Casimir inequalities for the spin-½ Heisenberg ladder with staggered dimerization

Each cell n ∈ ℤ has spins aₙ and bₙ of length ½ (ħ = 1), and

H = Σₙ [4 bₙ·aₙ₊₁ + 2 aₙ·bₙ₊₁ + aₙ·bₙ].

Bound the ground-state energy per cell, e, in exact rationals by adding angular momenta.

Bounds and percentage ranges are rounded outwards (lower ends down, upper ends up). The gap and percentages come from the printed bounds.

Averaged over n, let x = ⟨bₙ·aₙ₊₁⟩, y = ⟨aₙ·bₙ₊₁⟩ and z = ⟨aₙ·bₙ⟩, so that e = 4x + 2y + z. A block here is two groups of spins, with one coupling inside each and one between them. The pairs in a group of total length A add up to [A(A + 1) − Σs(s + 1)]/2, and groups of lengths A ≥ B have a scalar product in [−B(A + 1), AB]. A block's lowest level is a linear inequality on the means, and a linear program combines these.

Single bonds give x ≥ −3/4, y ≥ −3/4 and z ≥ −3/4, so e ≥ −3 − 3/2 − 3/4 = −21/4 = −5.25.

Blocks of three spins:
- b₂·(a₁ + a₃) ≥ −½×(1 + 1), so x + y ≥ −1 (the last optimum had −3/2).
- b₁·(a₁ + a₂) ≥ −½×(1 + 1), so x + z ≥ −1 (was −3/2).
Then e = x + 2(x + y) + (x + z) ≥ −3/4 − 2 − 1 = −15/4 = −3.75. An optimal point is x = −3/4, y = −1/4, z = −1/4. Such blocks of four, five or six gain nothing in x, y and z alone.

All two-group blocks of up to six among seven consecutive spins (ordered a₁, b₁, a₂, …), with 9 unknowns, stay at −15/4.

From above, take products of blocks in which two groups at full length are coupled to their least total spin. The projection theorem gives the moments, and a bond between blocks has their product. Periods of 1, 2, 3 and 4 cells were searched.
- Single spins, repeated every cell: point a₁ up and b₁ down. Then x = −1/4, y = −1/4 and z = −1/4, so e ≤ −7/4 = −1.75.
- Pairs, repeated every cell: couple b₁ with a₂ to a singlet, so that ⟨b₁·a₂⟩ = −3/4. Then x = −3/4, y = 0 and z = 0, so e ≤ −3.
- Up to five spins: nothing lower was found.

Numerically, weighted clusters of 13 spins certify e ≥ −3.161 (2 s for the best cluster tried), and a matrix-product state of bond dimension 32 certifies e ≤ −3.146 (0.5 s). The gap between the rational bounds −15/4 and −3 is 0.750, about 24% of |e| ≈ 3.146. By the numerical bounds, the rational lower bound's own error is 78 to 81% of that gap.

The matrix-product state has x = −0.703, y = −0.127 and z = −0.081 (uncertified). Its excess over −15/4 is the sum of each inequality's slack times its multiplier:

inequality | slack | multiplier | product
x ≥ −3/4 | 0.047 | 1 | 0.047
x + y ≥ −1 | 0.170 | 2 | 0.340
x + z ≥ −1 | 0.216 | 1 | 0.216

These products, from the rounded means, add up to 0.603.

With coupling J on the z bonds, e = 4x + 2y + Jz. Other blocks then matter too:
- b₂·(a₁ + a₂ + a₃) ≥ −½×(3/2 + 1), so x + y + z ≥ −5/4.

J | optimal x, y, z | e ≥
0 to 4 | −3/4, −1/4, −1/4 | −7/2 − (1/4)J
4 to 16 | −1/4, −1/4, −3/4 | −3/2 − (3/4)J